Is there a gap in a chain of 4 species with biased exchange?

Each site of an infinite chain has the states |0⟩, |1⟩, |2⟩, |3⟩, and H = Σhᵢ, where hᵢ acts on 2 consecutive sites as 3P₁ + P₂ + 3P₃ + 3P₄ + 2P₅ + P₆, with orthogonal projectors on
P₁: |01⟩ − 4|10⟩
P₂: |02⟩ − 2|20⟩
P₃: |03⟩ − 3|30⟩
P₄: |13⟩ − 4|31⟩
P₅: 2|23⟩ − 3|32⟩
P₆: the span of |11⟩, |22⟩
Bound Δ, the infimum of the positive spectrum over all finite defects and domain walls between zero-energy states.

All bounds are rounded outwards (lower ones down, upper ones up). The percentage after “at least” comes from the printed bounds, and is rounded down.

The moves conserve the counts N(1), N(2) and N(3). Up to period 3, the repeating patterns on which no term acts are 0, 3 and 12.

Upper bounds. H maps a finite defect in such patterns only to other shapes and positions of it, and any positive level among these is at least Δ (z is the Bloch phase per step, tried at ±1). A search of hundreds of defects for low levels gave these examples:
- …000 1 000… only hops, in steps of 1. On it 17H = 51 − 12z − 12z⁻¹. At z = 1 this is 27/17.
- …000 2 000… only hops, in steps of 1. On it 5H = 5 − 2z − 2z⁻¹. At z = 1 this is 1/5.
- …333 2 333… only hops, in steps of 1. On it 13H = 26 − 12z − 12z⁻¹. At z = 1 this is 2/13.

On 3 sites, h₁+h₂ splits the strings on which it acts into connected classes. Those with the lowest nonzero levels are:
002 020 200: [[1,−2,0], [−2,5,−2], [0,−2,4]]/5, eigenvalues 0, 3/5, 7/5
011 101 110 (and 1 more with this spectrum): [[20,−12,0], [−12,51,−12], [0,−12,65]]/17, characteristic polynomial 289x³ − 2312x² + 5347x − 3180, eigenvalues 0.916, 2.81, 4.27
012 102 120: [[15,−60,0], [−60,257,−34], [0,−34,68]]/85, characteristic polynomial x(85x² − 340x + 207), eigenvalues 0, 0.749, 3.25
021 201 210: [[17,−34,0], [−34,83,−60], [0,−60,240]]/85, characteristic polynomial x(85x² − 340x + 243), eigenvalues 0, 0.932, 3.07
022 202 220: [[6,−2,0], [−2,5,−2], [0,−2,9]]/5, eigenvalues 3/5, 7/5, 2
023 032 203 230 302 320: [[106,−120,−52,0,0,0], [−120,219,0,0,−117,0], [−52,0,143,−117,0,0], [0,0,−117,431,0,−120], [0,−117,0,0,377,−52], [0,0,0,−120,−52,284]]/130, eigenvalues 0, 0.803, 1.55, 2.09, 3.46, …
112 (and 3 more with this spectrum): 1
223 232 322: [[21,−12,0], [−12,26,−12], [0,−12,31]]/13, characteristic polynomial (x − 2)(169x² − 676x + 363), eigenvalues (26 − √313)/13, 2, (26 + √313)/13
233 323 332: [[8,−12,0], [−12,26,−12], [0,−12,18]]/13, eigenvalues 0, 14/13, 38/13

Lower bounds. Let εₘ be the least nonzero level of m consecutive terms with open ends. Terms more than 1 apart commute, so their products are ≥ 0, and ‖h‖ ≤ 3. Squaring the block and adding its translates, as Knabe did, then gives Δ ≥ (mεₘ − 3)/(m − 1), which no length below makes positive. A semidefinite program also finds a γ for which H² − γH splits into positive m-term pieces and positive distant products, so Δ ≥ γ.
m | largest matrix | εₘ ≥ | in the class of | unknowns in the program | γ | seconds
2 | 6 | 3/5 | 002 | 7 | 0.153846 | 0.06
3 | 12 | 0.4343 | 0002 | – | not run | 0.03
4 | 30 | 0.3527 | 00002 | – | not run | 0.08
5 | 90 | 0.3071 | 000002 | – | not run | 0.3

A short certificate, checked exactly, is M = {h₁,h₂} + ΣᵢΣ_P aᵢ(P) g(P) Pᵢ ≥ 0, where h = Σg(P) P:
projector | g | a₁, a₂ | g − Σa
P₁ | 3 | 5/2, 9/26 | 2/13
P₂, P₆ | 1 | 5/9, 34/117 | 2/13
P₃ | 3 | 3/2, 35/26 | 2/13
P₄ | 3 | 1/2, 61/26 | 2/13
P₅ | 2 | 12/13, 12/13 | 2/13
The anticommutators have total weight 1 at distance 1, as in H², and farther terms commute and have products ≥ 0. So the translates of M add up to at most H² − (2/13)H, and Δ ≥ 2/13. On the tightest classes of connected states on which a term acts, M is
001 010 100: eigenvalues 0, 0.339, 9.20
002 020 200: [[170,−574,468], [−574,1941,−1586], [468,−1586,1300]]/2925, eigenvalues 0, 0.00104, 1.17
011 101 110: eigenvalues 0.197, 5.02, 11.2
012 102 120: eigenvalues 0, 0.0444, 8.88
021 201 210: eigenvalues 0, 0.0814, 1.79
022 202 220: [[2345,−2054,468], [−2054,2406,−2446], [468,−2446,6985]]/2925, eigenvalues 0.00104, 1.17, 37/13
023 032 203 230 302 320: eigenvalues 0, 0.161, 0.484, 2.29, 7.10, …
112 (and 1 more with this spectrum): 5/9
113 131 311: eigenvalues 0.422, 4.88, 11.1
122 (and 1 more with this spectrum): 34/117
123 132 312: eigenvalues 0, 159/442, 768/221
213 231 321: eigenvalues 0, 0.149, 12.2
223 232 322: [[3581,−3564,1296], [−3564,5400,−4644], [1296,−4644,6598]]/1521, eigenvalues 0.00588, 2.32, 7.92
233 323 332: [[96,−240,144], [−240,600,−360], [144,−360,216]]/169, eigenvalues 0 (×2), 912/169

The certificate meets the last defect's level, so Δ = 2/13 exactly. The level ε₅ exceeds Δ by at least 99%.